A moment bootstrap for the t–J model on the comb at n = 3/4

Spin-½ electrons move on an infinite one-dimensional lattice with sites A and B in each cell, and the operators c are projected so that no site is doubly occupied. Each cell's bonds, with the far end's cell offset in brackets, are of two types:
  α (backbone): A–A(1), with t = 1, J = 0.4
  β (teeth): A–B, with t = 1.5, J = 0.9
Coordination numbers are 3 for A, and 1 for B.

  H = Σ_bonds [−t T_ij + J(S_i·S_j − (1/4) n_i n_j)],

with T_ij = Σ_σ (c†_iσ c_jσ + h.c.), n_i = n_i↑ + n_i↓ and S_i the spin at i. There are n = 3/4 electrons per site, or 3/2 per cell, and e is the ground-state energy per site. Which families of operators raise the lower bound on e most?

Bounds on e are rounded outwards (lower ones down, upper ones up). Gaps and percentages come from the rounded bounds.

For any operators O_a, the matrix ⟨O_a† O_b⟩ is positive semidefinite. The expectation values (moments) of a ground state averaged over the symmetries of H obey this. So the least energy of all symmetric moments that do, and that have the given density, is a lower bound, which a sum of squares certifies. Sites are named by position, so B1 is site B of cell 1. The equations of motion
  [c↑(A1), H] = −[c↑(A0) + c↑(A2)] − 1.5 c↑(B1) − 0.1 [n(A0) + n(A2)] c↑(A1) + 0.2([S(A0) + S(A2)]·σ c(A1))↑ + 0.5 n(A1) [c↑(A0) + c↑(A2)] − (S(A1)·σ [c(A0) + c(A2)])↑ − 0.225 n(B1) c↑(A1) + 0.45(S(B1)·σ c(A1))↑ + 0.75 n(A1) c↑(B1) − 1.5(S(A1)·σ c(B1))↑,
  [c↑(B0), H] = −1.5 c↑(A0) − 0.225 n(A0) c↑(B0) + 0.45(S(A0)·σ c(B0))↑ + 0.75 n(B0) c↑(A0) − 1.5(S(B0)·σ c(A0))↑
suggest which O to try, with σ the Pauli matrices.

Positive density matrices on single bonds, kept throughout, give e ≥ −0.9789. At that optimum the amplitudes g = ⟨c†_i↑ c_j↑⟩ around site A have Σg² = 2 × 0.171² + 0.116² ≈ 0.072, within Pauli's limit ⟨n↑⟩(1 − ⟨n↑⟩) = 0.329 × 0.671 ≈ 0.221. Operators are taken from windows: those of radius 0 to 5, counted in bonds, around the sites A0 A1 hold 2, 6, 10, 14, 18 and 22 sites. Taking as O every c_i and c†_i in the largest window gains nothing at this precision. That optimum has Σg² = 2 × 0.171² + 0.116² ≈ 0.072. The site is empty, spin up or spin down with probabilities 0.343, 0.3285 and 0.3285, and Cauchy–Schwarz limits Σg² to 0.343 × 0.3285 ≈ 0.113.

Upper bounds come from trial states. Uncorrelated sites, filled at random, have energy −117/1280. A Fermi sea with one fixed spin direction on each site in a doubled cell (a net spin of 0.12 per site, densities that differ by up to 0.36 on equivalent sites) gives e ≤ −0.6004. Matrix-product states of bond dimension 16, 40 and 100 give e ≤ −0.7907, −0.7918 and −0.7923. A gap is the distance from a lower bound to −0.7923, relative to the energy −117/1280 + 0.7923 ≈ 0.7009 gained over the uncorrelated sites.

Each round now tries every remaining family and keeps the best. One-site operators fill the window of radius 4, and the others that of radius 3, which has 13 bonds. Here a pair i, j is a bond; a triple i, j, k is any three connected sites; l is two bonds from i; ñ_i = n_i − 2/3. Adjoints and all spin components are included. The 5-site ρ is the density matrix of the sites A0 B0 A1 B1 A2. A ground state also has ⟨[H, O]⟩ = 0, which is tried for number-conserving O of low degree whose equation needs no new moments. Trials above a size limit were skipped. Each entry is the rise of the rounded lower bound, in percent of the distance 0.1866 from −0.9789 to the upper bound, and 0 stands for anything under 0.05.
family | new moments at first | round 1 | round 2 | round 3 | round 4 | round 5
{n_i, S_i, c†_i c_j} | 164 | 44.5 | 0.7 | 0.3 | 0.1 | 0.1
c_i c_j | 34 | 0 | 0 | 0 | 0 | 0
ñ_i c_j | 115 | 11.5 | 0.1 | 0.5 | kept | kept
S_i c_j | 167 | 81.4 | 1.9 | kept | kept | kept
S_i S_j | 49 | 2.0 | 0 | 0 | 0 | 0
c†_i c_j c_k | 1193 | 2.9 | not tried | not tried | not tried | not tried
c_i c_j c_k | 181 | 0 | 0 | 0 | 0 | 0
S_i S_l | 93 | 0 | 0 | 0 | 0 | 0
5-site ρ | 510 | 86.4 | kept | kept | kept | kept
⟨[H, O]⟩ = 0 | 0 | no equations | 0.2 | 0.1 | 0.2 | kept
Most of what S_i c_j offered in round 1 is also supplied by 5-site ρ. Most of what {n_i, S_i, c†_i c_j} offered in round 1 is also supplied by 5-site ρ.

In the ladder each row adds to those above it. The last columns are some uncertified means at one optimum. Sums and limits use their unrounded values.
added | moments | largest matrix | seconds for this solve alone | lower bound | gap | T_ij on α | S_i·S_j on α | n_i n_j on α | T_ij on β | S_i·S_j on β | Σg² | its Cauchy–Schwarz limit
bonds only | 8 | 2 | <0.1 | −0.9789 | 27% | 0.686 | −0.236 | 0.314 | 0.464 | −0.375 | 0.072 | 0.113
c_i | 37 | 22 | <0.1 | −0.9789 | 27% | 0.686 | −0.236 | 0.314 | 0.464 | −0.375 | 0.072 | 0.113
5-site ρ | 547 | 30 | 0.6 | −0.8177 | 3.6% | 0.468 | −0.093 | 0.404 | 0.472 | −0.299 | 0.041 | 0.109
S_i c_j | 683 | 48 | 0.7 | −0.8142 | 3.1% | 0.463 | −0.080 | 0.405 | 0.470 | −0.306 | 0.041 | 0.109
ñ_i c_j | 844 | 74 | 2 | −0.8132 | 3.0% | 0.461 | −0.080 | 0.406 | 0.470 | −0.306 | 0.040 | 0.109
⟨[H, O]⟩ = 0 | 844 | 74 | 2 | −0.8128 | 2.9% | 0.461 | −0.077 | 0.401 | 0.469 | −0.308 | 0.040 | 0.109
{n_i, S_i, c†_i c_j} | 976 | 74 | 2 | −0.8126 | 2.9% | 0.460 | −0.076 | 0.402 | 0.469 | −0.309 | 0.040 | 0.109
A spin with three neighbours has Σ_j S_i·S_j ≥ −1.25. In the row 'c_i', site A holds a spin with probability 0.657, which allows −0.821, yet the sum is −0.846. The later rows respect this to 0.01 at that site.

From the bound −0.8126 after round 5, leaving out 5-site ρ costs 0.0072; S_i c_j costs 0.0036; c_i costs 0.0033; ñ_i c_j costs 0.0008; ⟨[H, O]⟩ = 0 costs 0.0004; {n_i, S_i, c†_i c_j} costs 0.0002.

The gap 0.0203 of the best bound splits among the terms of H by the difference of their uncertified means:
term | coefficient per site | mean in the bound | in the best trial state | part of the gap
T_ij on α bonds | −0.5 | 0.4601 | 0.4193 | 0.020
S_i·S_j on α bonds | 0.2 | −0.0761 | −0.0661 | 0.002
n_i n_j on α bonds | −0.05 | 0.4019 | 0.4243 | −0.001
T_ij on β bonds | −0.75 | 0.4686 | 0.4698 | −0.001
S_i·S_j on β bonds | 0.45 | −0.3091 | −0.3093 | −0.00009
n_i n_j on β bonds | −0.1125 | 0.5038 | 0.5051 | −0.0001

Result: −0.8126 ≤ e ≤ −0.7923, a gap of 2.9%. The best mean-field energy found, −0.6004, is too high by 0.1919 to 0.2122.